Building the Kantorovich potential of seven electrons on 7 sites of a triangular lattice

A finite lattice model has seven electrons, at most two per site. Along two unit vectors at 60°, the sites are A (1,0), B (0,1), C (1,1), D (0,2), E (1,2), F (0,3), G (1,3):

   A
  B C
   D E
    F G

The Coulomb pair energy 36/r is rounded to w = 36, 21, 18, 14, 12 at squared distances r² = 1, 3, 4, 7, 9. A pair on one site has w = 110. The mean occupations are ρ = A 0.6, B 1.65, C 0.95, D 0.95, E 1.5, F 0.7, G 0.65. A plan is a mixture of configurations (lists of occupied sites) with these means, and V is the least mean repulsion of any plan. No quantum state with these occupations has less.

The pair energies are
    A   B   C   D   E   F   G
A 110  36  36  21  18  14  12
B     110  36  36  21  18  14
C         110  36  36  21  18
D             110  36  36  21
E                 110  36  36
F                     110  36
G                         110

Given any potential u on the sites, call a configuration's repulsion minus its sum of u its net energy. If c is the lowest of the 393 net energies, averaging gives V ≥ c + Σ u_i ρ_i. Start from the potential of ρ less the one unit of charge nearest the site (its own first), rounded: u = A 144, B 215, C 194, D 197, E 217, F 159, G 134. The lowest is ABCDEFG, with c = 574 − 144 − 215 − 194 − 197 − 217 − 159 − 134 = −686, so V ≥ −686 + 1336.5 = 650.5.

If every lowest configuration has at most k electrons in a set S, but ρ(S) > k, raising u on S by δ gains δ(ρ(S) − k), until a fuller configuration ties. Each step scans many sets for an S with a large gain. It lists the configurations that are lowest, then one that ties with them soonest and its present net energy.
1. S = BE has ρ = 3.15 but gets 2 from ABCDEFG. BBCDEFG has 3 there, at 672 − 215 − 215 − 194 − 197 − 217 − 159 − 134 = −659, so δ = 27. Now u = (144, 242, 194, 197, 244, 159, 134), c = −740, V ≥ 681.55.
2. S = CDE has ρ = 3.4 but gets 3 from ABCDEFG, BBCDEFG. ABCDEEF has 4 there, at 694 − 144 − 242 − 194 − 197 − 244 − 244 − 159 = −730, so δ = 10. Now u = (144, 242, 204, 207, 254, 159, 134), c = −770, V ≥ 685.55.
3. S = ABCD has ρ = 4.15 but gets 4 from ABCDEEF, ABCDEFG, BBCDEEG, BBCDEFG. ABBCDEG has 5 there, at 666 − 144 − 242 − 242 − 204 − 207 − 254 − 134 = −761, so δ = 9. Now u = (153, 251, 213, 216, 254, 159, 134), c = −806, V ≥ 686.9.
4. S = ABEFG has ρ = 5.1 but gets 5 from ABBCDEG, ABCDEEF, ABCDEFG, BBCDEEG, BBCDEFG. ABBDEEF has 6 there, at 735 − 153 − 251 − 251 − 216 − 254 − 254 − 159 = −803, so δ = 3. Now u = (156, 254, 213, 216, 257, 162, 137), c = −821, V ≥ 687.2.
5. S = ABCEFG has ρ = 6.05 but gets 6 from ABBCDEG, ABBDEEF, ABBDEEG, ABCDEEF, ABCDEFG, BBCDEEG, BBCDEFG. ABBCEEF has 7 there, at 735 − 156 − 254 − 254 − 213 − 257 − 257 − 162 = −818, so δ = 3. Now u = (159, 257, 216, 216, 260, 165, 140), c = −839, V ≥ 687.35.

The lowest configurations can now be mixed into ρ, and such a plan attains the bound:
probability | configuration | repulsion | sum of u
0.3 | ABCDEEF | 694 | 1533
0.3 | BBCDEFG | 672 | 1511
0.15 | ABBCDEG | 666 | 1505
0.1 | BBCDEEG | 767 | 1606
0.05 | ABBCEEF | 735 | 1574
0.05 | ABBDEEG | 710 | 1549
0.05 | ABCDEFG | 574 | 1413
Hence V = 0.3·694 + 0.3·672 + 0.15·666 + 0.1·767 + 0.05·735 + 0.05·710 + 0.05·574 = 687.35, which is 337.29 below the mean field, ½Σ_ij w_ij ρ_i ρ_j ≈ 1024.64. Relative to that 337.29, the gap was 11% initially, 1.7% after step 1, 0.13% after step 3 and 0.044% after step 4.